CO₃²⁹⁺ as a long rectangle: a lower bound from the local energy of a combination of Slater functions

An electron moves around these fixed nuclei, with positions (x, y, z) in bohr:
  1: charge 6 at (0.421, 0.21, 0)
  2: charge 8 at (0.421, −0.15, 0)
  3: charge 8 at (−0.299, 0.21, 0)
  4: charge 8 at (−0.299, −0.15, 0)
E is the ground-state energy. In atomic units, without the constant repulsion between the nuclei, H = −∇²/2 + V, where V is the sum over the nuclei of −(charge)/(distance from the nucleus). Write Δ for ∇².
A variational calculation with many Gaussians gives E ≈ −78.36 (computed). The task is to prove a lower bound without a basis set.

Terms that are alike share a coefficient, and are written as sums:
  Σ is over all the nuclei
  Σ_C is over nucleus 3
  Σ_K is over the pair (1, 2), 0.36 apart
  Σ_L is over the pair (3, 4), 0.36 apart
  Σ_O is over the pair (1, 4), 0.80 apart
  Σ_P is over the pair (2, 3), 0.80 apart
Inside a sum, a is the electron's distance from the first nucleus and b from the second. So |∇a| = 1 and Δa = 2/a, and c = ∇a·∇b is the cosine of the angle between the directions to the two nuclei. Also r² = x² + y² + z².

For a positive function P, which may have cusps but no kink across a surface, the local energy of φ = P is
  W = Hφ/φ = V − ΔP/(2P).
For any state ψ, integration by parts gives ⟨ψ|H − W|ψ⟩ = ∫|∇ψ − ψ∇φ/φ|²/2 ≥ 0, so E ≥ inf W (Barta's inequality). If P is a linear combination of fixed functions, W ≥ a given bound is one linear constraint on the coefficients for each point, so the best bound comes from linear programs, and needs no integrals. Only a few constraints are active. Adding a multiple of f to P changes W at the rate ((V − W)f − Δf/2)/P. The sum of these rates, weighted by the active constraints' Lagrange multipliers, is the rate at which the best bound starts to change, so it gives the coefficient's sign. The exception is an f that outgrows P far away, as a negative coefficient would then make P negative. Limits are for ε → 0⁺. Where W diverges, the constraint is that its leading coefficient is not negative, and the rates are those of that coefficient. The rates use the printed coefficients. Multipliers and optimized values are only computed. The multipliers add up to 1, apart from those where W diverges, and negligible ones are left out. “Proved” means that P > 0 and W ≥ the bound were verified for all configurations by interval arithmetic on boxes, with 1/r as a coordinate far away, and with each pole bounded through its coefficient. Proved bounds are rounded down, and the gaps and their percentages come from the bounds and E as printed.

Far away, W tends to −k²/2 if P falls off as exp(−kr), so the bound can only approach E if k ≤ √(−2E) ≈ 12.5. Start with equal orbitals on all the nuclei, P = Σ(exp(−10a)). At a nucleus, W has a pole with coefficient 10/P minus the charge. For one nucleus of each kind:
  nucleus 1: P ≈ 1.028, coefficient 3.728
  nucleus 2: P ≈ 1.028, coefficient 1.728
  nucleus 3: P ≈ 1.028, coefficient 1.728
  nucleus 4: P ≈ 1.028, coefficient 1.728
No pole is negative, and E ≥ −103 is proved, which leaves a gap of 25 to the computed E. W is lowest at (−0.27, 0.03, 0), 0.18 from nuclei 3 and 4, which is constraint (1).

Each new term comes from a scan of simple ones, with exponents and constants sized from the variational calculation. Every candidate in turn is added, with all the coefficients roughly optimized, and is set aside if that fails or makes them very large. One of the rest is picked by how close its bound comes to the computed E, with a penalty for a long formula. The other candidates shown are sampled afterwards, favouring those that gain, but leaving out any that beat it or nearly tie. Pairs of the candidates shown are tried too, though some may be skipped. A pair is kept only if it looks clearly better than those tried that include the term picked and have no tiny coefficient. These tries are reported only when they are adopted.

Round 1. About 190 candidates are tried for a term βf, including these:
  f = Σ_L(b² exp(−10a)), Δf = Σ_L((6 − 20b²/a + 100b² − 40bc) exp(−10a)). It outgrows P far away, so β ≥ 0.
  f = Σ_L(ab exp(−5a − 5b)), Δf = Σ_L((2a/b + 2b/a − 10a(2 + c) − 10b(2 + c) + 2c + 50ab(1 + c)) exp(−5a − 5b)). It outgrows P far away, so β ≥ 0.
  f = Σ_L((b − a) exp(−10b)), Δf = Σ_L((−2/a + 2/b − 40 + 20a/b − 100a + 100b + 20c) exp(−10b)).
  f = Σ_L((a − b)² exp(−5a − 5b)), Δf = Σ_L((4(a − b)/a − 10(a − b)²/a − 4(a − b)/b − 10(a − b)²/b + 4(1 − c) + 50(1 + c)(a − b)²) exp(−5a − 5b)).
  f = Σ_L(exp(−5a − 5b)/(a + b)), Δf = Σ_L((−10/(a(a + b)) − 10/(b(a + b)) + 50(1 + c)/(a + b) − 2/(a(a + b)²) − 2/(b(a + b)²) + 20(1 + c)/(a + b)² + 4(1 + c)/(a + b)³) exp(−5a − 5b)).
With all the coefficients optimized again:
  f | rate at (1) | best β | bound
  Σ_L(b² exp(−10a)) | −3.2 | no gain (meaning under about 1% of what is left to gain)
  Σ_L(ab exp(−5a − 5b)) | 0.33 | 19 | −98.1
  Σ_L((b − a) exp(−10b)) | 9.7 | 1.0 | −98.7
  Σ_L((a − b)² exp(−5a − 5b)) | −1.9 | −22 | −96.5
  Σ_L(exp(−5a − 5b)/(a + b)) | 100 | 0.030 | −99.9
Keep Σ_L((a − b)² exp(−5a − 5b)), so that P = Σ(exp(−10a)) + β Σ_L((a − b)² exp(−5a − 5b)).
With β = −20, E ≥ −96.8 is proved, which leaves a gap of 18.

Round 2. About 190 candidates are tried for a term γf, including these:
  f = Σ_K((a + b)² exp(−5a − 5b)), Δf = Σ_K((4(a + b)/a − 10(a + b)²/a + 4(a + b)/b − 10(a + b)²/b + 4(1 + c) − 40(1 + c)(a + b) + 50(1 + c)(a + b)²) exp(−5a − 5b)). It outgrows P far away, so γ ≥ 0.
  f = Σ_P(exp(−8a − 2b)), Δf = Σ_P((−16/a − 4/b + 68 + 32c) exp(−8a − 2b)).
  f = Σ_C(a² exp(−10a)), Δf = Σ_C((6 − 60a + 100a²) exp(−10a)). It outgrows P far away, so γ ≥ 0.
  f = Σ_P(exp(−10a − 5b)), Δf = Σ_P((−20/a − 10/b + 125 + 100c) exp(−10a − 5b)).
With all the coefficients optimized again:
  f | best γ | bound
  Σ_K((a + b)² exp(−5a − 5b)) | 0.25 | −95.2
  Σ_P(exp(−8a − 2b)) | 3.8 | −90.1
  Σ_C(a² exp(−10a)) | 3.7 | −95.2
  Σ_P(exp(−10a − 5b)) | 16 | −93.2
Keep Σ_P(exp(−8a − 2b)), so that P = Σ(exp(−10a)) + β Σ_L((a − b)² exp(−5a − 5b)) + γ Σ_P(exp(−8a − 2b)).
With γ = 4 and β = −14, E ≥ −90.2 is proved, which leaves a gap of 12.
At the optimum, the active constraints are:
  (1) (−0.12, −0.116, 0), 0.18 from nucleus 4: multiplier 0.66
  (2) (0.43, 0.05, 0), 0.16 from nucleus 1: multiplier 0.34

Round 3. So far k = 10. Try other values in P = Σ(exp(−ka)) + β Σ_L((a − b)² exp(−0.5ka − 0.5kb)) + γ Σ_P(exp(−0.8ka − 0.2kb)), optimizing the coefficients for each:
  k = 9: −88.4
  k = 10: −90.1
  k = 11: −94.9
  k = 12: −100.6
Keep k = 9, so that P = Σ(exp(−9a)) + β Σ_L((a − b)² exp(−4.5a − 4.5b)) + γ Σ_P(exp(−7.2a − 1.8b)).
With γ = 1.4 and β = −7, E ≥ −88.5 is proved, which leaves a gap of 10.

So far, P = Σ(exp(−9a)) − 7 Σ_L((a − b)² exp(−4.5a − 4.5b)) + 1.4 Σ_P(exp(−7.2a − 1.8b))
gives E ≥ −88.5. The gap is 13% of the binding energy, −E.

The search went further. Those steps are left out, as each gained little or was not proved, but they did lead to a better bound. The best one proved is E ≥ −86.3, which leaves a gap of 7.9, and comes from
  P = Σ(exp(−9a)) − 3.8 Σ_L((a − b)² exp(−4.5a − 4.5b)) + Σ_P(exp(−7.2a − 1.8b)) + 0.6 Σ_L(exp(−4.5a − 4.5b)) + 0.7 Σ_O((a − b) exp(−9a)).